The anatomy of a DQG certificate for doublet CoO, (13e, 9o)

The bond length is set to 1.58 Å. H is the Coulomb Hamiltonian of 13 electrons in the 9 natural orbitals of a ²A₂ CASSCF/cc-pVDZ solution, with 11 inner orbitals (7 a₁, 2 b₁, 2 b₂) kept full. This finite model is defined by its integrals in double precision, and its lower bounds say nothing about the continuum.

Orbitals (C2v labels; main atomic weights):
1 (a₁): σ; O 2p 85%
2 (b₁), 3 (b₂): π; O 2p 54%, Co 3d 46%
4 (a₁): σ on Co; Co 3d 59%, Co 4s 39%
5 (a₁), 6 (a₂): Co 3dδ
7 (b₁), 8 (b₂): π*; Co 3d 54%, O 2p 45%
9 (a₁): σ*; Co 4s 47%, Co 3d 31%

The determinant Φ with occupations |222221200⟩ and unpaired spins up lies at −1455.9619 hartree. E is H's lowest doublet eigenvalue, in millihartree (mEh) from there, and −E will be called the correlation energy. Which spin and symmetry blocks of the D, Q and G conditions carry the lower bound, and which squares hold its slack?

Energy bounds are rounded outwards (lower ones down, upper ones up). The gaps and percentages that follow come from the printed numbers, except the channels' shares in Φ and Ψ, which are rounded to add up to 100%.

⟨H⟩ is linear in the one- and two-electron density matrices (the moments), so its minimum under conditions that every state obeys is a lower bound, here certified in interval arithmetic. The minimizing moments are called the optimum. With annihilators a, occupations n = a†a and their total N, ⟨B†B⟩ ≥ 0 for any linear combination B of monomials aa (D), a†a† (Q) or a†a (G). For aaa (T1) or a†aa (T2), the three-electron terms cancel in ⟨B†B + BB†⟩ ≥ 0. T2′ is ⟨B†B + CC†⟩ ≥ 0, where C is of type a†aa and B adds single annihilators to it. The moments are averaged over the doublet (Φ's and Ψ's below, too), and obey the sum rules ⟨S²⟩ = 3/4 and ⟨X(N − 13)⟩ = 0 for X = 1 or a†a. So the 13 electrons form 24 singlet and 54 triplet pairs, and the 5 holes 4 and 6. The singlet operators are P(p,q) = (a_p↑a_q↓ + a_q↑a_p↓)/√2, P(p,p) = a_p↑a_p↓ and C(p,q) = (a†_p↑a_q↑ + a†_p↓a_q↓)/√2, and the triplets are represented by R(p,q) = a_p↑a_q↑ and M(p,q) = a†_p↑a_q↓. Each condition thus splits into a singlet and a triplet channel, which are matrices with a row for each operator.

Full CI (466 ²A₂ functions) gives a state Ψ with the leading weights |222212110⟩ 0.319, |222221200⟩ 0.160, |222221020⟩ 0.160, |211212220⟩ 0.048, |222012112⟩ 0.030, |220221220⟩ 0.024 and occupations 1.960, 1.805, 1.805, 1.742, 1.499, 1.499, 1.195, 1.195, 0.301. With such a weight, Φ may lie well above the Hartree–Fock determinant, which would make relative gaps look smaller. Another doublet has practically the same energy, so an optimum may resemble a mixture of states more than Ψ. Ψ proves E ≤ −252.75 and is numerically exact, so a lower bound's gap to that is its own slack. DQG gives E ≥ −312.5 in 0.3 s, a gap of 59.75 mEh, or 24% of the correlation energy.

The multipliers found write H − L = Σ w B†B, with L the bound and w ≥ 0 in mEh, up to the sum rules and the spin average. So in Φ the squares add up to −L = 312.5 mEh. These are the largest, with the leading terms of each normalized B (all such details are uncertified).
block | terms of B that annihilate Φ | its other terms | w | ⟨B†B⟩ in Φ | product
G singlet A₁ | 0.44 C(2,7) + 0.44 C(3,8) − 0.29 C(1,9) + … | 0.30 C(1,1) − 0.28 C(5,5) − 0.28 C(6,6) + 0.28 C(8,3) − 0.14 C(9,4) + … | 1679 | 0.10 | 168
G singlet A₁ | 0.69 C(4,9) − 0.42 C(1,9) − 0.32 C(9,9) + … | 0.28 C(9,4) − 0.28 C(4,4) + 0.14 C(7,7) − 0.09 C(9,1) + 0.06 C(2,2) + … | 202 | 0.088 | 17.8
Q singlet A₁ | 0.45 P†(5,5) + 0.45 P†(6,6) − 0.34 P†(1,1) + … | 0.28 P†(8,8) + 0.09 P†(9,9) | 164 | 0.088 | 14.4
Q singlet A₁ | 0.76 P†(1,1) + 0.29 P†(2,2) + 0.29 P†(3,3) + … | 0.18 P†(8,8) + 0.12 P†(9,9) | 277 | 0.047 | 13.0
That is 68% of the sum.

In Ψ they add up to the gap, and the bound would be exact if every B annihilated Ψ. These are the largest there.
block | terms of B that annihilate Φ | its other terms | w | ⟨B†B⟩ in Ψ | product
G singlet A₁ | 0.44 C(2,7) + 0.44 C(3,8) − 0.29 C(1,9) + … | 0.30 C(1,1) − 0.28 C(5,5) − 0.28 C(6,6) + 0.28 C(8,3) − 0.14 C(9,4) + … | 1679 | 0.0046 | 7.72
G singlet A₁ | 0.67 C(5,9) + 0.33 C(5,4) + 0.32 C(4,5) + … | 0.22 C(7,7) + 0.17 C(2,2) − 0.17 C(3,3) + 0.12 C(8,3) + 0.11 C(9,5) | 73.1 | 0.093 | 6.80
G singlet A₂ | 0.67 C(6,9) + 0.32 C(4,6) + 0.27 C(2,8) + … | 0.33 C(6,4) − 0.22 C(8,7) + 0.12 C(8,2) + 0.11 C(9,6) + 0.05 C(6,1) | 73.1 | 0.093 | 6.80
G triplet A₁ | 0.42 M(9,9) + 0.40 M(1,1) + 0.34 M(2,2) + … | 0.23 M(6,6) + 0.07 M(9,4) + … | 260 | 0.022 | 5.72
That is 45% of the sum.

Each channel's share of those two sums, over all its squares before rounding, and the bound without it:
channel | rows | in Φ | in Ψ | E ≥ without it | factor on the gap
D singlet | 45 | 1% | < 1% | −312.7 | ×1.00
D triplet | 36 | < 1% | < 1% | −312.5 | ×1.00
Q singlet | 45 | 19% | 13% | −416.8 | ×2.75
Q triplet | 36 | 3% | 20% | −340.1 | ×1.46
G singlet | 81 | 73% | 53% | −1260 | ×16.9
G triplet | 81 | 4% | 14% | −327.9 | ×1.26

Without the G singlet, the optimum violates G, for example on orbitals 4 [σ on Co], 6 [Co 3dδ], 7, 8 [π*] and 9 [σ*]. Take B₁ = a†₇↑a₄↑, B₂ = a†₈↑a₆↑ and B₃ = a†₇↑a₉↑.
rounded mean of | Ψ | optimum
B₁†B₁ = n₄↑(1−n₇↑) = n₄↑ − n₄↑n₇↑ | 0.357 | 0.226
B₂†B₂ = n₆↑(1−n₈↑) = n₆↑ − n₆↑n₈↑ | 0.304 | 0.215
B₃†B₃ = (1−n₇↑)n₉↑ = n₉↑ − n₇↑n₉↑ | 0.055 | 0.060
B₁†B₂ = a†₄↑a₇↑a†₈↑a₆↑ = −a†₄↑a†₈↑a₇↑a₆↑ | 0.000 | −0.058
B₁†B₃ = (1 − n₇↑)a†₄↑a₉↑ | −0.001 | −0.138
B₂†B₃ = a†₆↑a₈↑a†₇↑a₉↑ = a†₆↑a†₇↑a₉↑a₈↑ | −0.003 | −0.103
For B = B₁ + B₂ + 2B₃, the last column gives ⟨B†B⟩ = 0.226 + 0.215 + 4×0.060 − 2×0.058 − 4×0.138 − 4×0.103 = −0.399, against 0.865 in Ψ.

Without the Q singlet, the optimum violates Q, for example on orbitals 2 [π] and 7 [π*]. Take B₁ = a†₇↑a†₇↓ and B₂ = a†₂↑a†₂↓.
rounded mean of | Ψ | optimum
B₁†B₁ = (1−n₇↑)(1−n₇↓) = 1 − n₇↑ − n₇↓ + n₇↑n₇↓ | 0.185 | 0.088
B₂†B₂ = (1−n₂↑)(1−n₂↓) = 1 − n₂↑ − n₂↓ + n₂↑n₂↓ | 0.032 | −0.023
B₁†B₂ = a₇↓a₇↑a†₂↑a†₂↓ = a†₂↑a†₂↓a₇↓a₇↑ | −0.074 | −0.200
The last column's −0.023 for B₂ is already impossible, and the cross term makes it worse. For B = B₁ + B₂, ⟨B†B⟩ = 0.088 − 0.023 − 2×0.200 = −0.335, against 0.069 in Ψ.

Without the Q triplet, the optimum violates Q, for example on orbitals 3 [π] and 8 [π*]. For B = a†₃↑a†₈↑, B†B = (1−n₃↑)(1−n₈↑) = 1 − n₃↑ − n₈↑ + n₃↑n₈↑ has the mean 0.008 in Ψ, but −0.053 in that optimum.

Without the G triplet, the optimum violates G, for example on orbital 9 [σ*]. For B = a†₉↑a₉↓, B†B = (1−n₉↑)n₉↓ = n₉↓ − n₉↑n₉↓ has the mean 0.046 in Ψ, but −0.052 in that optimum.

Dropping a single symmetry block of G gives these lower bounds, and factors on the gap.
symmetry | rows | singlet | triplet
A₁ | 25 | −1256 (×16.8) | −327.5 (×1.25)
A₂ | 16 | −328.9 (×1.27) | −312.5 (×1.00)
B₁ | 20 | −322.2 (×1.16) | −312.7 (×1.00)
B₂ | 20 | −322.2 (×1.16) | −312.7 (×1.00)

Adding three-index channels to DQG, one at a time:
added | rows | E ≥ | gap closed | seconds
T1 doublet | 240 | −310.9 | 2.7% | 0.6
T1 quartet | 84 | −311.6 | 1.5% | 0.4
T2′ doublet | 738 | −270.79 | 70% | 3.7
T2′ quartet | 324 | −302.5 | 17% | 0.9
all four | 1386 | −270.75 | 70% | 4.7